Three-spin clusters in a Heisenberg magnet on the complete graph of five sites

Site i has spin sᵢ and spin vector Sᵢ (ħ = 1). Enclose the lowest eigenvalue E₀ of
  (a) H = S₁·S₂ + 3S₁·S₃ + 3S₁·S₄ + S₁·S₅ + 3S₂·S₃ + S₂·S₄ + 3S₂·S₅ + S₃·S₄ + S₃·S₅ + 3S₄·S₅, with all spins 1/2
  (b) H = −S₁·S₂ − S₁·S₃ − S₁·S₄ − S₁·S₅ − S₂·S₃ − S₂·S₄ − S₂·S₅ − S₃·S₄ + 3S₃·S₅ − S₄·S₅, with all spins 1/2
  (c) H = 2S₁·S₂ + 2S₁·S₃ + 5S₁·S₄ + 4S₁·S₅ + 5S₂·S₃ + 2S₂·S₄ + 4S₂·S₅ + 4S₃·S₄ + 2S₃·S₅ + 2S₄·S₅, with all spins 1/2

Bounds are rounded outwards (lower ones down, upper ones up). Percentages come from the rounded numbers as printed.

(a) Giving each term its own lowest eigenvalue, E₀ ≥ −15. On the doublets of three spins ½, the swaps 2Sᵢ·Sⱼ + ½ act as reflections in mirrors 60° apart. So a cluster with couplings u, v, w has the levels −(u + v + w)/4 ± R/2, with R² = u² + v² + w² − uv − uw − vw, and a quartet at (u + v + w)/4. Split H into these parts:
  S₁·S₂ + (3/2)S₁·S₃ + (3/2)S₂·S₃ has R² = 1 + 9/4 + 9/4 − 3/2 − 3/2 − 9/4 = 1/4, minimum −5/4
  (3/2)S₁·S₃ + (3/2)S₁·S₄ + S₃·S₄ has R² = 9/4 + 9/4 + 1 − 9/4 − 3/2 − 3/2 = 1/4, minimum −5/4
  (3/2)S₁·S₄ + S₁·S₅ + (3/2)S₄·S₅ has R² = 9/4 + 1 + 9/4 − 3/2 − 9/4 − 3/2 = 1/4, minimum −5/4
  (3/2)S₂·S₃ + (3/2)S₂·S₅ + S₃·S₅ has R² = 1/4, minimum −5/4
  S₂·S₄ + (3/2)S₂·S₅ + (3/2)S₄·S₅ has R² = 1/4, minimum −5/4
The shared terms add up: 3/2 + 3/2 = 3 for S₁·S₃, S₂·S₃, S₁·S₄, S₄·S₅, S₂·S₅. So E₀ ≥ −25/4 = −6.25.

For an upper bound, take 2a + 3b + c, where a = (1,3)(2,5), b = (1,3)(4,5), c = (1,5)(2,4) are products of singlets (↑↓ − ↓↑)/√2, with the free spin up. Between two of them, Sᵢ·Sⱼ is −3/4 or 3/4 times the overlap if their bonds link i to j in an odd or even number of steps, and otherwise 0. So
  ⟨a|H|a⟩ = (3/4)(−3 − 3) = −9/2
  ⟨a|b⟩ = 1/2, ⟨a|H|b⟩ = (3/8)(−3 + 1 − 3 − 3) = −3
  ⟨a|c⟩ = 1/4, ⟨a|H|c⟩ = (3/16)(1 − 3 − 3 − 1 − 3 − 1 − 3 + 1 + 1 + 3) = −3/2
  ⟨b|H|b⟩ = (3/4)(−3 − 3) = −9/2
  ⟨b|c⟩ = −1/4, ⟨b|H|c⟩ = (−3/16)(−1 − 3 + 3 − 1 + 3 − 1 + 3 − 1 + 1 − 3) = 0
  ⟨c|H|c⟩ = (3/4)(−1 − 1) = −3/2
and ⟨H⟩ = [4·(−9/2) + 12·(−3) + 4·(−3/2) + 9·(−9/2) − 3/2]/[4 + 12·(1/2) + 4·(1/4) + 9 + 6·(−1/4) + 1] = −68/13 ≤ −5.2307.

Hence −6.25 ≤ E₀ ≤ −5.2307, a gap of 19% of the trial energy's depth below the spectrum's mean (at 0). Numerically (uncertified) E₀ ≈ −5.2361, so the lower bound has over 99% of the slack.

(b) Term by term, E₀ ≥ −9/2. Split H into these parts:
  −S₁·S₂ ≥ −1/4
  −S₁·S₄ ≥ −1/4
  −S₂·S₄ ≥ −1/4
  −S₁·S₃ − S₁·S₅ + S₃·S₅ has R² = 1 + 1 + 1 − 1 + 1 + 1 = 4, minimum −3/4
  −S₂·S₃ − S₂·S₅ + S₃·S₅ has R² = 4, minimum −3/4
  −S₃·S₄ + S₃·S₅ − S₄·S₅ has R² = 1 + 1 + 1 + 1 − 1 + 1 = 4, minimum −3/4
Here 1 + 1 + 1 = 3 for S₃·S₅. So E₀ ≥ −3.

For an upper bound, take the state with
  the singlet S₃·S₅ = −3/4
  S₁ᶻ = S₂ᶻ = S₄ᶻ = 1/2
A bond between separate factors of the state gives ⟨Sᵢᶻ⟩⟨Sⱼᶻ⟩. This gives ⟨H⟩ = −(1/2)·(1/2) − (1/2)·(1/2) − (1/2)·(1/2) + 3·(−3/4) = −3. The bounds meet, so E₀ = −3.

(c) Term by term, E₀ ≥ −24. Split H into these parts:
  (1/3)S₁·S₂ + (1/3)S₁·S₃ + (1/3)S₂·S₃ has R² = 1/9 + 1/9 + 1/9 − 1/9 − 1/9 − 1/9 = 0, minimum −1/4
  (5/3)S₁·S₂ + (5/3)S₁·S₅ + (5/3)S₂·S₅ has R² = 25/9 + 25/9 + 25/9 − 25/9 − 25/9 − 25/9 = 0, minimum −5/4
  (5/3)S₁·S₃ + (7/3)S₁·S₄ + 2S₃·S₄ has R² = 25/9 + 49/9 + 4 − 35/9 − 10/3 − 14/3 = 1/3, minimum −3/2 − √3/6
  (8/3)S₁·S₄ + (7/3)S₁·S₅ + 2S₄·S₅ has R² = 64/9 + 49/9 + 4 − 56/9 − 16/3 − 14/3 = 1/3, minimum −7/4 − √3/6
  2S₂·S₃ + 2S₂·S₄ + 2S₃·S₄ has R² = 4 + 4 + 4 − 4 − 4 − 4 = 0, minimum −3/2
  (8/3)S₂·S₃ + (7/3)S₂·S₅ + 2S₃·S₅ has R² = 1/3, minimum −7/4 − √3/6
Here 1/3 + 5/3 = 2 for S₁·S₂, S₁·S₃; 1/3 + 2 + 8/3 = 5 for S₂·S₃; 5/3 + 7/3 = 4 for S₁·S₅, S₂·S₅; 7/3 + 8/3 = 5 for S₁·S₄; 2 + 2 = 4 for S₃·S₄. So E₀ ≥ −8 − √3/2 ≥ −8.8661.

For an upper bound, take 2a + b + c, where a = (1,4)(2,3), b = (1,4)(2,5), c = (1,5)(2,3). Between two of them, Sᵢ·Sⱼ is −3/4 or 3/4 times the overlap if their bonds link i to j in an odd or even number of steps, and otherwise 0. So
  ⟨a|H|a⟩ = (3/4)(−5 − 5) = −15/2
  ⟨a|b⟩ = 1/2, ⟨a|H|b⟩ = (3/8)(−5 − 5 − 4 + 2) = −9/2
  ⟨a|c⟩ = 1/2, ⟨a|H|c⟩ = (3/8)(−5 − 4 − 5 + 2) = −9/2
  ⟨b|H|b⟩ = (3/4)(−5 − 4) = −27/4
  ⟨b|c⟩ = 1/4, ⟨b|H|c⟩ = (3/16)(2 − 2 − 5 − 4 − 5 − 2 − 4 + 4 + 2 + 2) = −9/4
  ⟨c|H|c⟩ = (3/4)(−4 − 5) = −27/4
and ⟨H⟩ = [4·(−15/2) + 4·(−9/2) + 4·(−9/2) − 27/4 + 2·(−9/4) − 27/4]/[4 + 4·(1/2) + 4·(1/2) + 1 + 2·(1/4) + 1] = −8.

Hence −8.8661 ≤ E₀ ≤ −8, a gap of 11% of the trial energy's depth below the spectrum's mean (at 0). Numerically E₀ ≈ −8.0541, so the lower bound has 94% of the slack.